Grand potential of free fermions on a two-dimensional net with coordination 6 and 7 at T = 1/2

The infinite net has sites A, B and C in each cell (r₁,r₂). The bonds are A–A(0,1), A–B, A–B(0,−1), A–B(0,1), A–C(−1,0), A–C(−1,−1), B–C, B–C(0,−1), B–C(0,1), C–C(0,1) and their translates, where a bare letter means cell 0. Spinless fermions hop with the one-particle matrix h, whose elements are −1 on every bond, at zero chemical potential. With Boltzmann's constant 1, bound W = −T ln 2 − Ω, where Ω is the grand potential per site.

Bounds are rounded outwards (lower ones down, upper ones up), and the gaps between them come from the printed numbers.

Over h's eigenvalues ε, Ω = ⟨ε⟩/2 − T⟨ln 2cosh(ε/2T)⟩. So W is the mean of g(x) = (1/2) ln cosh(√x) over the spectrum of x = h². As a sum of T ln(1 + x/ν²) over Matsubara frequencies ν, g has derivatives of alternating sign. The largest absolute row sum of h is 7, so x ≤ 49.

Summing the squares in a row of hᵏ gives the diagonal of h²ᵏ.
At A and C, h²: 7×1² = 7; h⁴: 7² + 3×3² + 11×2² + 8×1² = 128; h⁶: 20² + 2×19² + 2×18² + 2×17² + 14² + 2×10² + 5×8² + 2×7² + 2×6² + 6×5² + 4×4² + 8×3² + 4×2² + 4×1² = 3540.
At B, h²: 6×1² = 6; h⁴: 6² + 2×4² + 8×2² + 12×1² = 112; h⁶: 2×20² + 4×18² + 7×8² + 4×6² + 4×5² + 6×4² + 8×3² + 6×2² + 4×1² = 2984; h⁸: 112² + 2×92² + 2×72² + 4×61² + 6×58² + 4×43² + 4×41² + 2×22² + 4×19² + 8×16² + 4×13² + 4×12² + 4×9² + 10×6² + 4×5² + 4×4² + 4×2² + 4×1² = 95608.

For k = 0, 1, …, the moments mₖ = ⟨xᵏ⟩ begin 1, 20/3, 368/3, 10064/3, 328936/3, 3904320, 437367968/3, 5609428036. The means of (49 − x)xᵏ begin 127/3, 204, 2656, 164200/3, 4404904/3, 136567072/3.

A Gauss, Radau or Lobatto rule replaces the spectrum by a few weighted nodes with the same moments up to order K, fixing none, one or both ends of x's range as nodes. The others are the roots of a polynomial that is orthogonal under the weight which vanishes at those ends. The rule integrates a Hermite interpolant of g, whose remainder has one sign, so rules with a node at 0 give lower bounds and the others upper bounds.
K = 1: Lobatto gives (127/147) g(0) + (20/147) g(49), so W ≥ 0.429.
   Gauss gives g(20/3), so W ≤ 0.948.
K = 2: Radau gives (44/69) g(0) + (25/69) g(92/5), so W ≥ 0.651.
   Radau gives 0.9582 g(612/127) + 0.04182 g(49) ≈ 0.726 + 0.132, so W ≤ 0.858.
K = 3: Lobatto gives (271/498) g(0) + 0.4355 g(664/51) + (112/5505) g(49) ≈ 0 + 0.635 + 0.064, so W ≥ 0.699.
   Gauss, from the roots of 44x² − 1427x + 4116, gives 0.8668 g(3.200) + 0.1332 g(29.23) ≈ 0.487 + 0.314, so W ≤ 0.801.
K = 4: Radau, from the roots of 2058x² − 89849x + 617636, gives 0.4389 g(0) + 0.4907 g(8.548) + 0.07043 g(35.11) ≈ 0 + 0.548 + 0.184, so W ≥ 0.732.
   Radau, from the roots of 79674x² − 1997123x + 4625172, gives 0.80949 g(2.582) + 0.17945 g(22.48) + 0.011058 g(49) ≈ 0.386 + 0.363 + 0.035, so W ≤ 0.784.
K = 5: Lobatto, from the roots of x² − 37.50x + 219.9, gives 0.40052 g(0) + 0.50375 g(7.276) + 0.089975 g(30.22) + 0.0057560 g(49) ≈ 0 + 0.506 + 0.216 + 0.018, so W ≥ 0.740.
   Gauss, from the roots of 406636x³ − 21850498x² + 254924157x − 383294860, gives 0.69704 g(1.761) + 0.25435 g(14.16) + 0.048614 g(37.82) ≈ 0.245 + 0.390 + 0.133, so W ≤ 0.768.

Gaps are relative to the last row's midpoint, W ≈ 0.753, and some odd K are skipped.
K | W ≥ | W ≤ | gap/W
6 | 0.747 | 0.763 | 2.1%
7 | 0.7494 | 0.7577 | 1.1%
8 | 0.7513 | 0.7562 | 0.65%
10 | 0.7525 | 0.7541 | 0.21%
12 | 0.75299 | 0.75351 | 0.069%
14 | 0.75314 | 0.75333 | 0.025%
16 | 0.753208 | 0.753270 | 0.0082%
18 | 0.753228 | 0.753251 | 0.0031%
20 | 0.7532351 | 0.7532430 | 0.0010%
These rules and 20 exact moments took 0.3 s. The high-temperature series begins 5/3 − 46/9 + 5032/135 − 698989/1890 ≈ −336.0, with growing terms. At K = 8, knowing only x ≤ 98 gives W ≤ 0.7571, and having no ceiling W ≤ 0.7577, which multiply the gap by 1.2 and 1.3.

Now reverse the hopping's sign on the bond B–C and its translates.
At A, h²: 7×1² = 7; h⁴: 7² + 2×3² + 7×2² + 9×1² = 104; h⁶: 2×17² + 2×15² + 3×14² + 12² + 2×7² + 2×6² + 2×5² + 4×4² + 4×3² + 6×2² + 12×1² = 2116.
At B, h²: 6×1² = 6; h⁴: 6² + 6×2² + 12×1² = 72; h⁶: 2×14² + 3×12² + 3×8² + 2×6² + 4×4² + 4×3² + 10×2² + 12×1² = 1240.
At C, h²: 7×1² = 7; h⁴: 7² + 9×2² + 11×1² = 96; h⁶: 2×17² + 2×15² + 2×12² + 8² + 4×6² + 2×5² + 4×4² + 4×3² + 7×2² + 14×1² = 1716.
The moments become 1, 20/3, 272/3, 5072/3, 109352/3, 849920, …, first differing at m₂. With the same K for both models, it takes K = 4 to prove that this lowers Ω, by W ≥ 0.802 against the old bound, W ≤ 0.784.